Second-order bounds on the dipole moment μ_y of maltol

Maltol, C₆H₆O₃, has the SMILES Cc1occc(=O)c1O, whose order numbers its heavy atoms. Its heavy atoms are held planar, with these (x, y, z) in Å and their images under x → −x: C1 (0, 0.49, −2.22), C2 (0, 0.03, −0.80), O3 (0, −1.33, −0.67), C4 (0, −1.89, 0.56), C5 (0, −1.18, 1.71), C6 (0, 0.26, 1.66), O7 (0, 1.05, 2.62), C8 (0, 0.82, 0.30), O9 (0, 2.17, 0.25), H on C1 (0, 1.58, −2.26), H on C1 (0.88, 0.12, −2.76), H on O9 (0, 2.43, 1.20). The other hydrogens lie on the outer bisectors, with C–H = 1.09 Å. π means odd in x. Ĥ is the Coulomb Hamiltonian of 8 of its 12 valence π electrons (58 electrons in all are frozen) in 8 orbitals: π₃² π₄² π₅² π₆² of Hartree–Fock (RHF) in 6-31G, and the 4 virtual π combinations closest to the STO-3G space. Its rounded integrals define a finite-basis problem, not the continuum one. Energies are in Eh, with totals counted from E(RHF) = −455.056 Eh. The Fock levels are π₃ −0.577 (44% on C1), π₄ −0.532 (34% on O7), π₅ −0.396 (40% on C5), π₆ −0.341 (27% on C8), π₇ 0.134 (30% on C6), π₈ 0.209, π₉ 0.383 (31% on C6) and π₁₀ 0.657 (49% on H). Percentages are uncertified weights of orbitals on atoms (all H together) and, below, of vectors in excitations i → a of the RHF determinant (only the largest are listed).

ψ is the lowest of 1764 ¹A′ states (in Cs), and A is the dipole moment μ_y, Σqy over all charges q, about the centre of nuclear charge (in D). Operators are projected on these states. Enclose ⟨A⟩ in ψ with a width quadratic in the error of the trial states φ: the normalized Møller–Plesset wavefunctions through a given order. A sharp floor under the second level may be used. Bounds are rounded outwards. Widths are taken from the printed bounds; other table entries, intermediate steps and diagnostics use unrounded values.

As exceptions, shares of the width and ratios quoted in the text come from the printed numbers. The bound s on the sine of φ's angle to ψ is rounded up.

The one-electron matrix of A has the rounded eigenvalues −6.6, −4.05, −2.12, −1.46, 0.002, 0.82, 6.05, 9.19, and the frozen electrons add 0.97. Filling the unrounded ones from either end with 4 pairs gives A₋ = −27.5 ≤ A ≤ A₊ = 33.1. The second ¹A′ level (71% π₆ → π₇), rounded down, is β = 0.218. A verified Cholesky factorization of Ĥ − β plus a rank-one term proves that only ψ lies below it (this step needs the whole matrix, and is not timed below). Let E and a be the means in φ, r = (Ĥ − E)φ, σ = ‖r‖ and f = (A − a)φ. By Temple and Eckart, the sine of φ's angle to ψ is at most s = σ/√(σ² + (β − E)²).

For x ⊥ φ, subtracting [Ĥ, |x⟩⟨φ| − |φ⟩⟨x|] from A leaves ⟨A⟩ unchanged since ψ is an eigenstate (the hypervirial theorem). In φ, the mean becomes a′ = a − 2⟨r, x⟩ and the spread ρ = ‖f − Kx‖, where K is Ĥ − E projected off φ. Splitting ψ along and across φ then puts ⟨A⟩ between a′ ∓ 2sρ + s²(A∓ − a′ ∓ 2σ‖x‖), and solving Kx ≈ f removes the term linear in s.

Order 4 has E = −0.0632 and σ = 0.01295, so s = 0.01295/√(0.01295² + 0.2812²) ≈ 0.0461. It has a = −3.009, ‖f‖ = 5.594 and ⟨r, f⟩ = −0.0133. On f, K has mean 0.44820 and root mean square 0.48090, so the best multiple is x = (0.44820/0.48090²) f = 1.94 f, with ρ = 5.594×√(1 − (0.44820/0.48090)²) ≈ 2.03. With x minimizing ρ among m vectors f, Kf, …:
m | ms | ρ | ‖x‖ | a′ | 2sρ | lower | upper
0 | – | 5.59 | 0 | −3.009 | 0.515 | −3.6 | −2.4
1 | 5 | 2.03 | 10.8 | −2.957 | 0.187 | −3.20 | −2.69
2 | 13 | 0.680 | 13.5 | −2.934 | 0.0626 | −3.05 | −2.79
4 | 21 | 0.250 | 13.9 | −2.926 | 0.0230 | −3.01 | −2.82
8 | 31 | 0.0357 | 14.1 | −2.922 | 0.00329 | −2.98 | −2.84
16 | 47 | 0.000799 | 14.1 | −2.922 | 7.35×10⁻⁵ | −2.98 | −2.84
32 | 73 | 1.82×10⁻⁷ | 14.1 | −2.922 | 1.67×10⁻⁸ | −2.98 | −2.84

At m = 8 the bounds are −2.922 − 0.00329 − 0.00212×(24.58 + 0.36) and −2.922 + 0.00329 + 0.00212×(36.02 + 0.36). The two terms in ρ are then 4.7% of the width, against 86% at m = 0. The last x is 47% π₅ → π₇, 22% π₆ → π₈ and 9.2% π₆ → π₇, and its largest contributions to a′ − a are 0.019 (π₅ → π₇), 0.0078 (π₆ → π₇) and 0.0052 (π₅² → π₇ π₈).

Diagonalization gives −2.92129, from which these errors are counted. Each row uses the first m within 15% of its best width, and the last column divides its width by 0.659, the distance from RHF's −3.580 to the uncertified true −2.921 (A₋ or A₊ marks a bound no better than that):
φ | dimension | σ | s | error of a | of the last a′ | width at m = 0 | m used | lower | upper | relative width
RHF | 1 | 0.238 | 0.738 | −0.66 | 0.060 | 53 | 1 | −25 | 25 | 76
order 1 | 153 | 0.0922 | 0.323 | −0.58 | 0.0089 | 15 | 4 | −6.1 | 1.4 | 11
order 2 | 1195 | 0.0445 | 0.158 | −0.33 | −0.00082 | 5.2 | 4 | −3.7 | −1.9 | 2.7
order 3 | 1747 | 0.0236 | 0.0839 | −0.17 | −0.00082 | 2.5 | 8 | −3.11 | −2.65 | 0.70
order 4 | 1764 | 0.0130 | 0.0461 | −0.088 | −0.00034 | 1.2 | 8 | −2.98 | −2.84 | 0.21
order 6 | 1764 | 0.00386 | 0.0138 | −0.020 | −4.7×10⁻⁵ | 0.32 | 8 | −2.927 | −2.913 | 0.021
order 8 | 1764 | 0.00110 | 0.00391 | −0.0038 | −5.9×10⁻⁶ | 0.088 | 16 | −2.92168 | −2.92074 | 0.0014

From order 1 to order 8, s falls 83-fold, the plain width 170-fold and the corrected one 8000-fold. The RHF value, −3.5800797, is first excluded by order 3, and order 8 proves that correlation in this space raises ⟨A⟩ by 0.65839 to 0.65934 D. ⟨A⟩ is negative, as order 2 is the first to prove. Of the uncertified shift, 0.659, changes of occupation (chiefly π₅ −0.062, π₆ −0.060, π₇ +0.069, π₈ +0.055 and π₉ +0.027) supply 0.227. The other 0.432 is off-diagonal, A_pq times the density matrix, with its largest terms from π₅–π₇ (2×2.91×0.0451 ≈ 0.26), π₆–π₇ (2×1.30×0.0476 ≈ 0.12) and π₇–π₉ (2×2.77×0.00714 ≈ 0.040).